Three lower bounds compared for a cosh-type well on the line

(a) A particle on the line has H = −d²/dx² + V with V = 2 cosh²x − 10 sech²x (ħ²/2m = 1). E₀ is its lowest energy. Bound E₀ by a solvable potential, by a factorization and by Temple's inequality.
(b) As in (a), with V = 4 cosh²x − 10 sech²x.

Bounds are rounded outwards (lower ones down, upper ones up), and energy variances are rounded up. Gaps, percentages and ratios of misses come from the rounded numbers as printed.

(a) The ground state has no node, so work among even states. Put y = sech²x ∈ (0, 1], so that y′ = −2y tanh x, tanh²x = 1 − y and V = 2/y − 10y.

The Pöschl–Teller potential V₀ = −825y/64 has levels eₙ = −(25/8 − 2n)² for n < 25/16, and a continuum from 0. Since
  y(V − V₀ − 24/5) = 2 − 24y/5 + 185y²/64 = (72/25)(y − 5/6)² + 17y²/1600 ≥ 0
min–max gives E₀ ≥ −625/64 + 24/5 = −1589/320.

For real W(x), integrating ‖ψ′ + Wψ‖² by parts gives H = A†A + U, with A = d/dx + W and U = V + W′ − W². As A†A ≥ 0, E₀ ≥ inf U, and a number lies under U if the difference can be written with no negative term. With W = (a + by) tanh x, U = 2/y − a² + (a² − 2ab + a − 2b − 10)y + (2ab − b² + 3b)y² + b²y³, and inf U is largest near a = 3.58 and b = −0.446. For W = (29/8 − y/2) tanh x,
  W′ = 37y/8 − 3y²/2 and W² = 841/64 − 1073y/64 + 31y²/8 − y³/4
  U = 2/y − 841/64 + 729y/64 − 43y²/8 + y³/4
  y(U + 39/8) = 2 − 529y/64 + 729y²/64 − 43y³/8 + y⁴/4 = (1 − y)[(y − 1/2)²(427/384 − y/4) + (1445/384)(y − 23/34)²] ≥ 0
so E₀ ≥ −39/8 = −4.875.

Let E₁ be the next level in this sector. The Pöschl–Teller potential V₀ = −20y has levels eₙ = −(4 − 2n)² for n < 2, and a continuum from 0. Since
  y(V − V₀ − 80/9) = 2 − 80y/9 + 10y² = 10(y − 4/9)² + 2/81 ≥ 0
min–max gives E₁ ≥ −4 + 80/9 = 44/9. If E₁ ≥ ρ, then (H − E₀)(H − ρ) ≥ 0, so a state of mean energy η < ρ and variance σ² gives Temple's bounds η − σ²/(ρ − η) ≤ E₀ ≤ η.

For ψ = (1 − y/4)φ with φ = sech⁴x, (H + 5)ψ = (2/y − 23/2 + 71y/4 − 8y²)φ. Averaging over the normalized φ², ⟨yⁿ⁺¹⟩/⟨yⁿ⟩ = 2(n + 4)/(2n + 9), so ⟨1/y²⟩ = 35/24, ⟨1/y⟩ = 7/6, ⟨y⟩ = 8/9, ⟨y²⟩ = 80/99, ⟨y³⟩ = 320/429 and ⟨y⁴⟩ = 896/1287. Then
  ‖ψ‖² = ⟨1 − y/2 + y²/16⟩ = 1 − 4/9 + 5/99 = 20/33
  (ψ, (H + 5)ψ) = ⟨2/y − 12 + 165y/8 − 199y²/16 + 2y³⟩ = 7/3 − 12 + 55/3 − 995/99 + 640/429 = 139/1287
  ‖(H + 5)ψ‖² = ⟨4/y² − 46/y + 813/4 − 1761y/4 + 7985y²/16 − 284y³ + 64y⁴⟩ = 35/6 − 161/3 + 813/4 − 1174/3 + 39925/99 − 90880/429 + 57344/1287 = 139/1716
so η = −5 + (139/1287)/(20/33) = −3761/780 and σ² = (139/1716)/(20/33) − (139/780)² < 0.102. Thus E₀ ≥ −3761/780 − 0.102/(44/9 + 3761/780) > −4.8323.

So −4.8323 ≤ E₀ ≤ −4.8217, a gap of 0.33% of the zero-point energy (3.17). Numerically (uncertified) E₀ ≈ −4.82769. On the same scale the lower bounds −4.9657, −4.8750 and −4.8323 miss it by 4.4%, 1.5% and 0.15%, and the upper by 0.19%. Here Temple's inequality comes 0.04731/0.00461 ≈ 10 times closer than the factorization.

(b) Put y = sech²x ∈ (0, 1], so that y′ = −2y tanh x, tanh²x = 1 − y and V = 4/y − 10y.

The Pöschl–Teller potential V₀ = −63y/4 has levels eₙ = −(7/2 − 2n)² for n < 7/4, and a continuum from 0. Since
  y(V − V₀ − 115/12) = 4 − 115y/12 + 23y²/4 = (23/4)(y − 5/6)² + 1/144 ≥ 0
min–max gives E₀ ≥ −49/4 + 115/12 = −8/3.

With W = (a + by) tanh x, U = 4/y − a² + (a² − 2ab + a − 2b − 10)y + (2ab − b² + 3b)y² + b²y³, and inf U is largest near a = 4.25 and b = −0.758. For W = (107/25 − 4y/5) tanh x,
  W′ = 147y/25 − 12y²/5 and W² = 11449/625 − 15729y/625 + 936y²/125 − 16y³/25
  U = 4/y − 11449/625 + 13154y/625 − 1236y²/125 + 16y³/25
  y(U + 63/25) = 4 − 9874y/625 + 13154y²/625 − 1236y³/125 + 16y⁴/25 = (1 − y)[(y − 3/4)²(536/125 − 16y/25) + 4(y − 5/8)² + (51/2000 − 4y/625)] ≥ 0
so E₀ ≥ −63/25 = −2.52.

The Pöschl–Teller potential V₀ = −30y has levels eₙ = −(5 − 2n)² for n < 5/2, and a continuum from 0. Since
  y(V − V₀ − 160/9) = 4 − 160y/9 + 20y² = 20(y − 4/9)² + 4/81 ≥ 0
min–max gives E₁ ≥ −9 + 160/9 = 79/9.

For ψ = φ = sech⁴x, (H + 16)ψ = (4/y + 10y)φ. Averaging over the normalized φ², ⟨yⁿ⁺¹⟩/⟨yⁿ⟩ = 2(n + 4)/(2n + 9), so ⟨1/y²⟩ = 35/24, ⟨1/y⟩ = 7/6, ⟨y⟩ = 8/9 and ⟨y²⟩ = 80/99. Then
  (ψ, (H + 16)ψ) = ⟨4/y + 10y⟩ = 14/3 + 80/9 = 122/9
  ‖(H + 16)ψ‖² = ⟨16/y² + 80 + 100y²⟩ = 70/3 + 80 + 8000/99 = 18230/99
so η = −16 + 122/9 = −22/9 and σ² = 18230/99 − (122/9)² = 346/891. Thus E₀ ≥ −22/9 − (346/891)/(79/9 + 22/9) = −24788/9999 > −2.480.

So −2.480 ≤ E₀ ≤ −2.444, a gap of 1.0% of the zero-point energy (3.54). Numerically (uncertified) E₀ ≈ −2.4584. On the same scale the lower bounds −2.667, −2.520 and −2.480 miss it by 5.9%, 1.7% and 0.61%, and the upper by 0.41%. Here Temple's inequality comes 0.0616/0.0216 ≈ 2.9 times closer than the factorization.